The order of the low levels of two electrons on charges 3/2, 3/2, 3/2, 3/2 and 1 (centred square, R = 1.5 bohr)

Two electrons move in the continuum around fixed point charges: X(2), X(3), X(4) and X(5) go round a square, at a distance R from X(1) at its centre, where R = 1.5. In atomic units Ĥ = h₁ + h₂ + 1/r₁₂, with h = −∇²/2 − (3/2)/r_X(1) − (3/2)/r_X(2) − (3/2)/r_X(3) − (3/2)/r_X(4) − 1/r_X(5). Energies omit the Coulomb energy among the centres, (3/2)/1.5 + 3·(9/4)/1.5 + 2·(3/2)/2.121 + 2·(9/4)/2.121 + (3/2)/3 + (9/4)/3 ≈ 10.286. The point group is C2v, with X(1) at (0, 0, −0.11), X(2) at (0, 1.50, −0.11), X(3) at (0, 0, 1.39) and X(5) at (0, 0, −1.61) and the others placed by symmetry. Levels are numbered 1¹A₁, 2¹A₁, … in each sector. How much of their order can be proved?

Bounds are rounded outwards (lower ones down, upper ones up). Gaps come from the printed numbers.

The states of h below −1.58 are counted by the eigenvalues above 1 of its Birman–Schwinger kernel. Expanding that in 1020 Sturmians, with a bound on the rest, shows that eigenvalue number 17 is at most 0.976, so there are only 16: 8×a₁ + 4×b₂ + 3×b₁ + a₂. Gaussian orbitals |i⟩ approximate those, and 4×a₁ + 3×b₂ + b₁ + a₂ more allow for correlation. Bounds on their residuals prove h ≥ Σ eᵢ|i⟩⟨i| − 1.58(1 − P), where P projects on all 25. These are the main ones used below, with their radius about the centre of charge, their mean inverse distance from each kind of centre (which shows where they sit) and their e:

orbital | √⟨r²⟩ | ⟨1/r_X(1)⟩ | ⟨1/r_X(2)⟩ | ⟨1/r_X(3)⟩ | ⟨1/r_X(5)⟩ | e
1a₁ | 1.04 | 1.54 | 0.70 | 0.76 | 0.62 | −4.817
1b₂ | 1.58 | 0.75 | 1.01 | 0.52 | 0.50 | −3.776
2a₁ | 1.55 | 0.78 | 0.53 | 1.36 | 0.59 | −3.650
3a₁ | 1.74 | 0.88 | 0.99 | 0.49 | 0.53 | −3.147
1b₁ | 1.6 | 0.76 | 0.53 | 0.56 | 0.50 | −2.855
4a₁ | 1.9 | 0.83 | 0.49 | 0.67 | 1.08 | −2.850
2b₂ | 2.1 | 0.55 | 0.54 | 0.58 | 0.47 | −2.306

Without repulsion a configuration has its bare energy, the sum of its e. A state with an electron outside P is only known to lie above −4.817 − 1.58 = −6.397, a ceiling on every bound from these orbitals. Bazley's projection restores part of the repulsion: by Cauchy–Schwarz, 1/r₁₂ is at least the operator that is (Q r₁₂ Q)⁻¹ on a set Q of configurations and 0 elsewhere, so that replacement lowers every level. Here Q holds all 625 products, and the true Ĥ in the same space gives upper bounds (11 s). Each gap is relative to the level's distance below the one-electron ion at −4.816.

level | leading configuration (uncertified) | its bare energy | lower | upper | gap
1¹A₁ | (1a₁)² 95% | −4.817 − 4.817 = −9.634 | −8.785 | −8.737 | 1.2%
1³B₂ | 1a₁ 1b₂ 99% | −4.817 − 3.776 = −8.593 | −8.050 | −8.038 | 0.37%
1³A₁ | 1a₁ 2a₁ 99% | −4.817 − 3.650 = −8.467 | −7.906 | −7.893 | 0.42%
1¹B₂ | 1a₁ 1b₂ 96% | −4.817 − 3.776 = −8.593 | −7.859 | −7.815 | 1.5%
2¹A₁ | 1a₁ 2a₁ 94% | −4.817 − 3.650 = −8.467 | −7.732 | −7.691 | 1.4%
2³A₁ | 1a₁ 3a₁ 99% | −4.817 − 3.147 = −7.964 | −7.418 | −7.386 | 1.2%
3¹A₁ | 1a₁ 3a₁ 71% | −4.817 − 3.147 = −7.964 | −7.356 | −7.307 | 2.0%
3³A₁ | 1a₁ 4a₁ 98% | −4.817 − 2.850 = −7.667 | −7.137 | −7.116 | 0.91%
1³B₁ | 1a₁ 1b₁ 98% | −4.817 − 2.855 = −7.672 | −7.119 | −7.094 | 1.1%
4¹A₁ | 1a₁ 4a₁ 77% | −4.817 − 2.850 = −7.667 | −7.046 | −6.981 | 3.0%
1¹B₁ | 1a₁ 1b₁ 95% | −4.817 − 2.855 = −7.672 | −7.027 | −6.969 | 2.7%
2³B₂ | 1b₂ 2a₁ 98% | −3.776 − 3.650 = −7.426 | −6.925 | −6.914 | 0.52%
2¹B₂ | 1b₂ 2a₁ 88% | −3.776 − 3.650 = −7.426 | −6.914 | −6.899 | 0.72%
5¹A₁ | (1b₂)² 76% | −3.776 − 3.776 = −7.552 | −6.875 | −6.803 | 3.6%
3³B₂ | 1a₁ 2b₂ 98% | −4.817 − 2.306 = −7.123 | −6.635 | −6.618 | 0.94%

The same calculation puts every other level at −6.592 or above, so exactly 8·1 + 7·3 = 29 states lie lower, counting each level's spin and spatial degeneracy. The proved order is 1¹A₁ < 1³B₂ < 1³A₁ < 1¹B₂ < 2¹A₁ < 2³A₁ < 3¹A₁ < {3³A₁, 1³B₁} < {4¹A₁, 1¹B₁} < {2³B₂, 2¹B₂} < 5¹A₁ < 3³B₂, with overlapping enclosures in braces. Repulsion puts 2¹B₂ below 5¹A₁, although 1b₂ 2a₁ starts 0.126 above (1b₂)².

Separate Temple–Lehmann bounds with correlated Gaussians narrow 1¹A₁ to [−8.743067, −8.742928], 1³B₂ to [−8.0390792, −8.0389941] and 1³A₁ to [−7.894958, −7.894538].

Where one configuration makes up at least half of both a triplet and a singlet of the same symmetry, the best of these enclosures test Hund's rule. The means are those of the pure configuration in each spin:

configuration | levels | ⟨r₁₂⟩ | ⟨1/r₁₂⟩ | singlet − triplet | lower level
1a₁ 1b₂ | 1³B₂, 1¹B₂ | 2.00, 1.51 | 0.573, 0.844 | [0.1799941, 0.2240792] | triplet
1a₁ 2a₁ | 1³A₁, 2¹A₁ | 1.93, 1.51 | 0.590, 0.857 | [0.162538, 0.203958] | triplet
1a₁ 3a₁ | 2³A₁, 3¹A₁ | 1.93, 1.82 | 0.587, 0.793 | [0.030, 0.111] | triplet
1a₁ 4a₁ | 3³A₁, 4¹A₁ | 2.02, 1.93 | 0.565, 0.730 | [0.070, 0.156] | triplet
1a₁ 1b₁ | 1³B₁, 1¹B₁ | 1.94, 1.68 | 0.599, 0.763 | [0.067, 0.150] | triplet
1b₂ 2a₁ | 2³B₂, 2¹B₂ | 2.14, 2.08 | 0.525, 0.584 | [0.000, 0.026] | undecided